Raising a lower bound with batches of operators: 7 electrons in 5 orbitals of ClO at 1.54 Å

ClO, with its nuclei 1.54 Å apart along z. We keep 7 electrons in 5 localized ROHF/cc-pVTZ orbitals of the doublet, and freeze the other 18. Filled in the mean field: 1 = σ(Cl–O), 2 = py(Cl), 3 = px(O). Half filled: 4 = py(O). Empty: 5 = σ*(Cl–O).

Let a_p and b_p remove an up and a down electron from orbital p, and E_pq = a_p†a_q + b_p†b_q. Then H = Σ h_pq E_pq + ½ Σ (pq|rs) (E_pq E_rs − δ_qr E_ps) is defined by these rounded integrals, with h_pq = h_qp and (pq|rs) = (qp|rs) = (rs|pq). Any others are set to zero. That can drop small repulsion integrals, apart from their mean field, which we add to h. With that and the rounding, this H is only a model of the active space. Energies are in millihartree.
h11 = −4504, h22 = −3001, h33 = −3930, h44 = −3758, h55 = −3229, h15 = 498, h24 = −467
(11|11) = 787, (11|22) = 463, (11|33) = 622, (11|44) = 595, (11|55) = 623, (22|22) = 498, (22|33) = 351, (22|44) = 381, (22|55) = 444, (33|33) = 787, (33|44) = 672, (33|55) = 535, (44|44) = 710, (44|55) = 526, (55|55) = 561
(12|12) = 31, (13|13) = 47, (14|14) = 34, (15|15) = 163, (23|23) = 5, (24|24) = 75, (25|25) = 25, (34|34) = 35, (35|35) = 26, (45|45) = 26
(11|15) = −98, (11|24) = 75, (22|15) = 51, (22|24) = −44, (33|15) = −183, (33|24) = 131, (44|15) = −160, (44|24) = 130, (55|15) = −61, (55|24) = 38
(12|14) = 20, (12|25) = 17, (12|45) = −17, (13|35) = −28, (14|25) = −6, (14|45) = −26, (15|24) = −82, (23|34) = 12

E₀ is the lowest energy of this finite-basis H for 7 electrons with total spin 1/2. ⟨H⟩ is linear in the moments γ_pq = ⟨E_pq⟩ and Γ(pq|rs) = ⟨E_pq E_rs⟩ − δ_qr γ_ps, the spin-free one- and two-electron reduced density matrices (RDMs). As H is real, we can take the state to be real, with γ_pq = γ_qp and Γ(pq|rs) = Γ(rs|pq) = Γ(qp|sr). Minimizing ⟨H⟩ over all values of the moments that meet a chosen set of necessary conditions is a semidefinite program, and gives a lower bound (the variational 2-RDM method, or bootstrap).

Our operators are the excitations E_pq, the triplet excitations M_pq = √6 b_p†a_q, the singlet pairs S_pq = b_q a_p + b_p a_q, the triplet pairs T_pq = √6 a_q a_p, the hole pairs S† and T†, and c_p = √2 a_p and c†. The square roots only clear fractions. Averaging a state over all directions of its spin leaves γ and Γ unchanged, so we always do so, for trial states too. Then γ and Γ determine the averages of our operators' products.

The N-representability conditions that we impose are:
- Sum rules, two for the number of electrons and one for the total spin: Σ γ_pp = 7, Σ_r Γ(pq|rr) = 6γ_pq and Σ Γ(pq|qp) = −12.
- Box bounds: 0 ≤ γ_pp ≤ 2, 0 ≤ Γ(pp|qq) ≤ 4, and any other γ is within ±1 and Γ within ±2.
- ⟨A†A⟩ ≥ 0 for each single operator A above.
- The square O†O has ⟨O†O⟩ ≥ 0 for every real combination O of the operators in a chosen basis, so that their moment matrix ⟨A†B⟩ is positive semidefinite. It has a block for each type of operator, and the constant 1 counts as type E. Complete blocks give the P (S, T), Q (S†, T†) and G (E, M) conditions.

This H is small enough to diagonalize, so we do that first. To make a trial state, we take the main kets of the exact lowest state, and optimize and round their amplitudes. This trial state, which we don't normalize, gives an upper bound. In its kets, pq creates the singlet pair a_p†b_q† + a_q†b_p†, pp creates a_p†b_p†, and a lone p creates a_p†.
ψ = 100|11 22 33 4⟩ − 8|11 33 44 2⟩ − 8|22 33 55 4⟩ − 7|15 33 44 2⟩ − 3|22 33 45 1⟩ − 2|11 22 55 4⟩ − 2|11 33 55 4⟩
Its energy is U ≈ −15852.267, and its correlation energy, counted from its first ket, is 26. The orbitals hold 1.98, 1.98, 2.00, 1.02 and 0.03 electrons, each rounded separately. By the gap we mean U minus the lower bound, and by a gain or loss a rise or fall of the lower bound. We also solve with complete blocks beforehand, and use that bound and E₀ to judge our progress and decide when to stop.

We start with these operators in the basis:
Complete blocks: S, S†, T, T†
The bound is then −15888.7.

For a large molecule, one solve for each operator is too slow, so here we add batches of up to 5. A candidate is an operator or small group that would give its block a negative eigenvalue at the minimizer, and its square is that of the lowest eigenvector. In each round we shortlist up to 80 candidates, by cheap estimates that use ψ. Choices are made before rounding, and ties or very near ties are broken arbitrarily. Gains, losses and computed bounds follow from the rounded gaps, so a very small gain or loss shows as zero. Moments, matrix entries, weights and other diagnostics are each rounded from unrounded values, so they can disagree in the last digits, or show as zero when small. Numbers are computed in floating point unless they are called proved. Proved bounds are rounded outwards, and the windows between them come from the printed numbers, as do percentages. By the minimizer we mean the optimal moments, taken near their analytic centre if they aren't unique.

If a square averages to −v at the minimizer, forcing it up to zero should raise the bound by about kv²/2, where k is its stiffness. A new operator often gains more than that, since it allows other squares too. One extra solve gives the stiffness of every square: 1/k = gᵀ(∇²Φ)⁻¹g, where g is the gradient of that average with respect to the independent moments, and Φ = −μ Σ log det is the interior-point solver's barrier, summed over the blocks and scalar inequalities, at the central path's point with μ = gap/200.

Candidates can overlap, if they push the minimizer the same way. With C_ij = g_iᵀ(∇²Φ)⁻¹g_j, the overlap of two is C_ij/√(C_ii C_jj), and a batch's joint estimate is the maximum of w·v − wᵀCw/2 over weights w ≥ 0. We fill batches in several ways: by violation per operator, by estimate per operator, by whatever adds most to the joint estimate per operator, and by estimate within each of the two most promising blocks, if that gives a full batch that is new. To offset the factors √6, we divide the violations in blocks M, T and T† by 3 before comparing them. We then solve again for each batch and keep the best. The gains of single candidates and pairs are shown only for comparison, and the pairs are mostly those with the lowest and highest overlaps.

The dual solution is a certificate: it writes ⟨H⟩ as the bound plus nonnegative terms, such as weighted squares. A term's slack is its value in ψ, so the slacks add up to the gap and show where the bound, or ψ, falls short. In a tight certificate, an operator's square can therefore have a large weight only if the operator nearly annihilates ψ. A certificate's split into squares isn't unique, so squares that we quote in different places can come from different splits.

Round 1. The gap is 36.4.
Slack in each block or other part of the certificate, leaving out any that rounds to zero: single operators 1.2, S 1.0, S† 18.6, T† 15.6.
Terms with most slack, taking at most one from each block: the square of T12† + 0.72 T14† + 0.21 T45† + 0.17 T25† with weight 128 has 10; the square of S11† + 0.54 S15† + 0.2 S55† + 0.13 S33† + … with weight 180 has 8.
The candidates in any of the batches:
add | lowest eigenvector of the enlarged matrix | eigenvalue −v | eigenvector's square in ψ | k | kv²/2 | gain
E15, E42, E51 | 0.9 E15 − 0.3 E42 + 0.1 E51 | −0.11 | 0.049 | 3700 | 22 | 22.9
E41, E45 | E45 − 0.06 E41 | −0.0035 | 0.0067 | 2500 | <0.1 | 0.0
M12, M21, M41 | 0.9 M21 + 0.3 M12 + 0.2 M41 | −0.013 | 0.042 | 1200 | 0.1 | 0.3
M15, M55 | M55 − 0.2 M15 | −0.012 | 0.031 | 980 | 0.1 | 0.3
M51, M55 | M55 − 0.04 M51 | −0.011 | 0.035 | 1300 | 0.1 | 0.3
Some pairs of them:
one | other | overlap | gain from both
E15, E42, E51 | M12, M21, M41 | 0.12 | 22.9
E41, E45 | M12, M21, M41 | 0.14 | 0.3
M12, M21, M41 | M15, M55 | −0.18 | 0.7
The batches:
filled by | candidates | sum of estimates | joint estimate | gain
most violated | E15, E42, E51; M15, M55 | 22.1 | 22 | 23.7
highest estimates | E15, E42, E51; M51, M55 | 22.1 | 21 | 23.3
best joint estimate | E15, E42, E51; M15, M55 | 22.1 | 22 | 23.7
block E only | E15, E42, E51; E41, E45 | 22 | 21 | 23.2
block M only | M51, M55; M12, M21, M41 | 0.2 | 0.2 | 0.6
We keep E15, E42, E51, M15 and M55. To see why E15 and E51 go together, note that E15|22 33 55 4⟩ = E51|11 22 33 4⟩. These kets have amplitudes −8 and 100 in ψ, so they cancel in E15 + 0.08 E51. Its square averages to 0.020 in ψ, against 0.032 for E15 alone. The new certificate has E51 in the square of E15 − 0.19 E42 + 0.11 E51, with weight 377, and its cross terms with E51 supply 84 of the coefficient 163 of Γ(15|15) in ⟨H⟩.

Round 2. The gap is 12.68.
Slack by part: single operators 0.4, E 2.6, M 1.1, S 1.4, S† 3.3, T† 3.9.
Terms with most slack: the square of T14† + 0.97 T25† − 0.67 T12† − 0.04 T45† with weight 52 has 3.5; the square of E15 − 0.19 E42 + 0.11 E51 with weight 377 has 2.6.
The candidates in any of the batches:
add | eigenvector | −v | in ψ | k | kv²/2 | gain
1 | E15 − 0.2 E42 + 0.1 E51 − 0.1 | −0.011 | 0.011 | 7100 | 0.43 | 1.02
E11 | E15 − 0.2 E42 + 0.1 E51 − 0.05 E11 | −0.011 | 0.011 | 5800 | 0.35 | 1.03
E24 | 0.8 E15 − 0.6 E24 − 0.1 E42 + 0.1 E51 | −0.028 | 0.0060 | 7000 | 2.7 | 4.44
E33 | E15 − 0.2 E42 + 0.1 E51 − 0.05 E33 | −0.011 | 0.011 | 6900 | 0.42 | 1.02
E44 | E15 − 0.2 E42 + 0.1 E51 − 0.1 E44 | −0.014 | 0.012 | 5100 | 0.50 | 1.42
E55 | E15 − 0.2 E42 + 0.1 E55 + 0.1 E51 | −0.0010 | 0.0066 | 210000 | 0.11 | 0.30
M11 | 0.8 M55 + 0.5 M11 − 0.2 M15 | −0.014 | 0.0090 | 1300 | 0.13 | 0.32
M22 | 0.8 M55 − 0.6 M15 − 0.2 M22 | −0.0034 | 0.030 | 2300 | 0.01 | 0.11
M24 | 0.8 M55 − 0.6 M15 + 0.2 M24 | −0.0034 | 0.030 | 4300 | 0.02 | 0.10
M44 | 0.8 M55 − 0.6 M15 − 0.05 M44 | −0.0058 | 0.031 | 12000 | 0.20 | 0.23
M51 | 0.9 M15 − 0.5 M55 − 0.07 M51 | −0.0034 | 0.012 | 2300 | 0.01 | 0.07
Some pairs of them:
one | other | overlap | gain from both
1 | E11 | 1.00 | 1.03
1 | E33 | 0.99 | 1.03
E44 | M11 | −0.61 | 2.35
M11 | M51 | 0.68 | 0.32
The batches:
filled by | candidates | sum of estimates | joint estimate | gain
most violated | E24; E44; E11; E33; 1 | 4.40 | 2.8 | 7.22
highest estimates | E24; E44; E33; 1; E11 | 4.40 | 2.8 | 7.22
best joint estimate | E24; M11; E55; E44; E33 | 3.86 | 7.6 | 6.50
block M only | M44; M11; M24; M51; M22 | 0.37 | 0.26 | 0.66
We keep the constant, E11, E24, E33 and E44. The new certificate has E33 in the square of E15 − 0.39 E24 − 0.22 E33 + 0.12 E51 + 0.81 + …, with weight 402, and its cross terms with E33 supply −202 of the coefficient −366 of Γ(15|33) in ⟨H⟩.

Round 3. The gap is 5.46.
Slack by part: single operators 0.4, E 0.6, M 0.2, S 1.2, S† 2.3, T 0.1, T† 0.7.
Terms with most slack: the square of S14† − 0.23 S25† − 0.13 S12† − 0.11 S45† with weight 104 has 1.3; the square of S45 − 0.12 S14 − 0.03 S12 + … with weight 61 has 0.9.
The candidates in any of the batches:
add | eigenvector | −v | in ψ | k | kv²/2 | gain
E21, E41, E45 | 0.9 E45 − 0.4 E21 − 0.1 E41 | −0.013 | 0.0044 | 30000 | 2.5 | 1.78
E22 | 0.8 E15 + 0.3 E22 − 0.3 E24 − 0.2 + … | −0.0020 | 0.0015 | 64000 | 0.13 | 0.27
E25, E41, E45 | 0.8 E45 − 0.6 E25 − 0.1 E41 | −0.017 | 0.0060 | 3300 | 0.48 | 0.92
E55 | 0.6 E15 − 0.2 E24 − 0.2 E55 + 0.7 + … | −0.00059 | 0.00052 | 450000 | 0.08 | 0.27
M11 | 0.8 M55 + 0.6 M11 + 0.06 M15 | −0.023 | 0.0077 | 2500 | 0.66 | 0.51
M22 | M55 − 0.3 M22 − 0.09 M15 | −0.0039 | 0.034 | 3200 | 0.02 | 0.02
M33 | 0.8 M55 − 0.6 M33 − 0.04 M15 | −0.0050 | 0.023 | 2300 | 0.03 | 0.05
M44 | M55 − 0.1 M15 − 0.01 M44 | −0.00020 | 0.033 | 3200 | <0.01 | 0.00
M51 | 0.8 M15 + 0.6 M55 − 0.09 M51 | −0.010 | 0.011 | 1900 | 0.10 | 0.08
Some pairs of them:
one | other | overlap | gain from both
E22 | E55 | 0.85 | 0.27
E55 | M11 | −0.07 | 0.69
M22 | M44 | 0.95 | 0.02
The batches:
filled by | candidates | sum of estimates | joint estimate | gain
most violated | M11; E25, E41, E45; M51 | 1.24 | 1.0 | 1.06
highest estimates | E21, E41, E45; M11; E22 | 3.29 | 2.7 | 2.05
best joint estimate | E21, E41, E45; M11; E55 | 3.24 | 2.8 | 2.05
block E only | E21, E41, E45; E22; E55 | 2.71 | 2.7 | 2.00
block M only | M11; M51; M33; M22; M44 | 0.81 | 0.64 | 1.20
We keep E21, E22, E41, E45 and M11.

Round 4. The gap is 3.41.
The candidates in any of the batches:
add | eigenvector | −v | in ψ | k | kv²/2 | gain
E12 | 0.8 E45 − 0.6 E21 + 0.2 E12 − 0.1 E41 | −0.00052 | 0.0023 | 130000 | 0.02 | 0.06
E14 | 0.8 E45 − 0.6 E21 − 0.1 E41 − 0.05 E14 | −0.000049 | 0.0025 | 370000 | <0.01 | 0.01
E25 | 0.7 E25 + 0.7 E45 − 0.2 E21 − 0.06 E41 | −0.012 | 0.0041 | 1100 | 0.08 | 0.04
E52 | 0.8 E45 − 0.6 E21 − 0.1 E41 + 0.003 E52 | −0.000018 | 0.0025 | 440000 | <0.01 | 0.01
E54 | 0.8 E45 − 0.6 E21 − 0.1 E41 + 0.005 E54 | −0.000026 | 0.0025 | 460000 | <0.01 | 0.01
M24 | 0.8 M55 + 0.5 M11 − 0.4 M24 + 0.04 M15 | −0.0073 | 0.013 | 500 | 0.01 | 0.02
M33 | 0.7 M55 + 0.7 M11 − 0.3 M33 + … | −0.0026 | 0.0048 | 12000 | 0.04 | 0.03
M42 | 0.7 M11 + 0.7 M55 + 0.03 M15 − 0.005 M42 | −0.000080 | 0.0054 | 15000 | <0.01 | 0.00
M44, M51 | M15 + 0.1 M55 + 0.1 M11 − 0.09 M51 + … | −0.014 | 0.0045 | 4400 | 0.43 | 0.26
Some pairs of them:
one | other | overlap | gain from both
E14 | E52 | 0.87 | 0.01
E25 | M24 | 0.95 | 0.05
E52 | E54 | 0.99 | 0.01
E54 | M44, M51 | −0.37 | 0.26
The batches:
filled by | candidates | sum of estimates | joint estimate | gain
most violated | E25; M24; M44, M51; M33 | 0.56 | 0.45 | 0.31
highest estimates | M44, M51; E25; M33; E12 | 0.57 | 0.54 | 0.37
best joint estimate | M44, M51; E12; E54; E25 | 0.53 | 0.55 | 0.37
block M only | M44, M51; M33; M24; M42 | 0.48 | 0.44 | 0.31
block E only | E25; E12; E14; E54; E52 | 0.10 | 0.10 | 0.20
We keep E12, E25, E54, M44 and M51.

With 20 operators added, the bound is −15855.31 and the gap is 3.04. We stop here, because little is left to gain in this way.

To judge what completing one block would gain, we can add up kv²/2 over the negative eigenvectors that it would have at the last minimizer:
block | lowest eigenvalue | Σ kv²/2 | gain
E | −0.0040 | 0.24 | 0.25
M | −0.0021 | 0.11 | 0.10
Completing every block, which gives all of P, Q and G, would leave a gap of 2.688. Adding the T1 and T2 conditions as well, ⟨O†O + OO†⟩ ≥ 0 for every cubic O, would leave 0.563.

The sum-of-squares certificate for the conditions that we chose, rounded to rational numbers and verified in exact arithmetic, proves E₀ ≥ −15855.31. These are some of its main squares:
weight | operator | slack
448 | E15 − 0.38 E24 − 0.2 E44 + 0.52 + … | 0.46
108 | S11† + 0.15 S24† + 0.11 S33† − 0.1 S15† + … | 0.10
106 | E45 − 0.9 E21 − 0.17 E41 + 0.16 E12 + … | 0.35
93 | T12† − 0.25 T25† + 0.12 T14† + 0.03 T45† | 0.05
28 | M15 − 0.08 M51 + 0.08 M11 + 0.06 M55 + … | 0.09
24 | S55 + 0.2 S44 + 0.09 S11 + 0.04 S33 + … | 0.13
Since E15 puts an electron into the nearly full σ(Cl–O), it nearly annihilates ψ, and its square averages to only 0.032 there.
Since S11† puts an electron into the nearly full σ(Cl–O), it nearly annihilates ψ, and its square averages to only 0.025 there.
Note that E21|11 33 44 2⟩ = E41|11 22 33 4⟩. These kets have amplitudes −8 and 100 in ψ, so they cancel in E21 + 0.08 E41. Its square averages to 0.0059 in ψ, against 0.012 for E21 alone.

With the trial state, we have proved −15855.31 ≤ E₀ ≤ −15852.26, a window of 3.05, or 12% of ψ's correlation energy. Our earlier diagonalization gave E₀ ≈ −15852.58, so the lower bound is off by 2.73 and the upper by 0.32.